Concavity between exact solutions for a sextic potential in four dimensions

(a) A particle in four dimensions has H = −∇² + V with V = r⁶/16 − 3r⁴/2 + 25r²/4 (ħ²/2m = 1). E₀ is its lowest energy with angular momentum ℓ = 1. Enclose E₀ using nearby potentials whose lowest states are known in closed form.
(b) As in (a), with V = r⁶/16 − 3r⁴/2 + 23r²/4 and ℓ = 2.
(c) As in (a), with V = r⁶/16 − 3r⁴/2 + 21r²/4 and ℓ = 3.

Bounds, including those on roots, are rounded outwards (lower ones down, upper ones up). Gaps and percentages come from the rounded numbers as printed.

(a) Writing ψ = rYf(r), with Y a spherical harmonic, makes f a radial function in 6 dimensions, with ∇²f = f″ + 5f′/r and weight r⁵.

Let λ be the coefficient of r² in V, here 25/4. The lowest level E(λ) is a minimum of linear functions, so it is concave. With φ = e^(3r²/2 − r⁴/16),
  Hφ = [(λ − 7)r² − 18]φ
  H(r²φ) = [(λ − 6)r⁴ − 30r² − 12]φ
  H(r⁴φ) = [(λ − 5)r⁶ − 42r⁴ − 32r²]φ
At λ = 7 − N, H keeps polynomials of degree N in r², times φ. The N + 1 eigenfunctions so found have at most N nodes, so they are the lowest.

N = 0, λ = 7: E = −18.

N = 1, λ = 6: the matrix [[−18, −12], [−1, −30]] has the characteristic polynomial E² + 48E + 528, with lowest root −24 − 4√3, between −30.9283 and −30.9282.

N = 2, λ = 5: the matrix [[−18, −12, 0], [−2, −30, −32], [0, −1, −42]] has the characteristic polynomial E³ + 90E² + 2500E + 21096, with lowest root between −44.3763 and −44.3762.

The chord from N = 0 to 1 lies under the curve, so E₀ ≥ (1/4)(−18) + (3/4)(−30.9283) ≥ −27.6963. The chord from N = 2 to 1, continued, lies over it: E₀ ≤ (5/4)(−30.9282) − (1/4)(−44.3763) ≤ −27.5661.

A rough trial state does no better. Take f = φ = r^(223/5) e^(−9r²/5), so that f′/φ = 223/(5r) − 18r/5. Averaging over the normalized φ², ⟨rⁿ⁺²⟩/⟨rⁿ⟩ = (5n + 476)/36, so ⟨1/r²⟩ = 18/233, ⟨r²⟩ = 119/9, ⟨r⁴⟩ = 357/2 and ⟨r⁶⟩ = 7378/3. Then
  kinetic = ⟨324r²/25 − 8028/25 + 49729/(25r²)⟩ = 4284/25 − 8028/25 + 895122/5825 = 4554/1165
  potential = ⟨r⁶/16 − 3r⁴/2 + 25r²/4⟩ = 3689/24 − 1071/4 + 2975/36 = −2261/72
and E₀ ≤ 4554/1165 − 2261/72 < −27.4937.

So −27.6963 ≤ E₀ ≤ −27.5661, a gap of 1.7% of the height above the bottom of the well (7.58). Numerically (uncertified) E₀ ≈ −27.64526. On the same scale the lower bound misses it by 0.67%, and the upper bounds −27.5661 and −27.4937 by 1.0% and 2.0%.

(b) Writing ψ = r²Yf(r), with Y a spherical harmonic, makes f a radial function in 8 dimensions, with ∇²f = f″ + 7f′/r and weight r⁷.

Let λ be the coefficient of r² in V, here 23/4. With φ = e^(3r²/2 − r⁴/16),
  Hφ = [(λ − 13/2)r² − 24]φ
  H(r²φ) = [(λ − 11/2)r⁴ − 36r² − 16]φ
  H(r⁴φ) = [(λ − 9/2)r⁶ − 48r⁴ − 40r²]φ
At λ = 13/2 − N, H keeps polynomials of degree N in r², times φ.

N = 0, λ = 13/2: E = −24.

N = 1, λ = 11/2: the matrix [[−24, −16], [−1, −36]] has the characteristic polynomial E² + 60E + 848, with lowest root −30 − 2√13, between −37.2112 and −37.2111.

N = 2, λ = 9/2: the matrix [[−24, −16, 0], [−2, −36, −40], [0, −1, −48]] has the characteristic polynomial E³ + 108E² + 3672E + 38976, with lowest root between −50.9144 and −50.9143.

The chord from N = 0 to 1 lies under the curve, so E₀ ≥ (1/4)(−24) + (3/4)(−37.2112) ≥ −33.9084. The chord from N = 2 to 1, continued, lies over it: E₀ ≤ (5/4)(−37.2111) − (1/4)(−50.9144) ≤ −33.7852.

A rough trial state does no better. Take f = φ = r^(93/2) e^(−15r²/8), so that f′/φ = 93/(2r) − 15r/4. Averaging over the normalized φ², ⟨rⁿ⁺²⟩/⟨rⁿ⟩ = 2(n + 101)/15, so ⟨1/r²⟩ = 5/66, ⟨r²⟩ = 202/15, ⟨r⁴⟩ = 41612/225 and ⟨r⁶⟩ = 582568/225. Then
  kinetic = ⟨225r²/16 − 1395/4 + 8649/(4r²)⟩ = 1515/8 − 1395/4 + 14415/88 = 195/44
  potential = ⟨r⁶/16 − 3r⁴/2 + 23r²/4⟩ = 72821/450 − 20806/75 + 2323/30 = −1717/45
and E₀ ≤ 195/44 − 1717/45 = −66773/1980 < −33.7237.

So −33.9084 ≤ E₀ ≤ −33.7852, a gap of 1.5% of the height above the bottom of the well (8.20). Numerically (uncertified) E₀ ≈ −33.86038. On the same scale the lower bound misses it by 0.59%, and the upper bounds −33.7852 and −33.7237 by 0.92% and 1.7%.

(c) Writing ψ = r³Yf(r), with Y a spherical harmonic, makes f a radial function in 10 dimensions, with ∇²f = f″ + 9f′/r and weight r⁹.

Let λ be the coefficient of r² in V, here 21/4. With φ = e^(3r²/2 − r⁴/16),
  Hφ = [(λ − 6)r² − 30]φ
  H(r²φ) = [(λ − 5)r⁴ − 42r² − 20]φ
  H(r⁴φ) = [(λ − 4)r⁶ − 54r⁴ − 48r²]φ
At λ = 6 − N, H keeps polynomials of degree N in r², times φ.

N = 0, λ = 6: E = −30.

N = 1, λ = 5: the matrix [[−30, −20], [−1, −42]] has the characteristic polynomial E² + 72E + 1240, with lowest root −36 − 2√14, between −43.4834 and −43.4833.

N = 2, λ = 4: the matrix [[−30, −20, 0], [−2, −42, −48], [0, −1, −54]] has the characteristic polynomial E³ + 126E² + 5060E + 64440, with lowest root between −57.4344 and −57.4343.

The chord from N = 0 to 1 lies under the curve, so E₀ ≥ (1/4)(−30) + (3/4)(−43.4834) ≥ −40.1126. The chord from N = 2 to 1, continued, lies over it: E₀ ≤ (5/4)(−43.4833) − (1/4)(−57.4344) ≤ −39.9955.

A rough trial state does no better. Take f = φ = r⁴⁹ e^(−2r²), so that f′/φ = 49/r − 4r. Averaging over the normalized φ², ⟨rⁿ⁺²⟩/⟨rⁿ⟩ = (n + 108)/8, so ⟨1/r²⟩ = 4/53, ⟨r²⟩ = 27/2, ⟨r⁴⟩ = 1485/8 and ⟨r⁶⟩ = 10395/4. Then
  kinetic = ⟨16r² − 392 + 2401/r²⟩ = 216 − 392 + 9604/53 = 276/53
  potential = ⟨r⁶/16 − 3r⁴/2 + 21r²/4⟩ = 10395/64 − 4455/16 + 567/8 = −2889/64
and E₀ ≤ 276/53 − 2889/64 < −39.9330.

So −40.1126 ≤ E₀ ≤ −39.9955, a gap of 1.3% of the height above the bottom of the well (8.93). Numerically (uncertified) E₀ ≈ −40.06710. On the same scale the lower bound misses it by 0.51%, and the upper bounds −39.9955 and −39.9330 by 0.80% and 1.5%.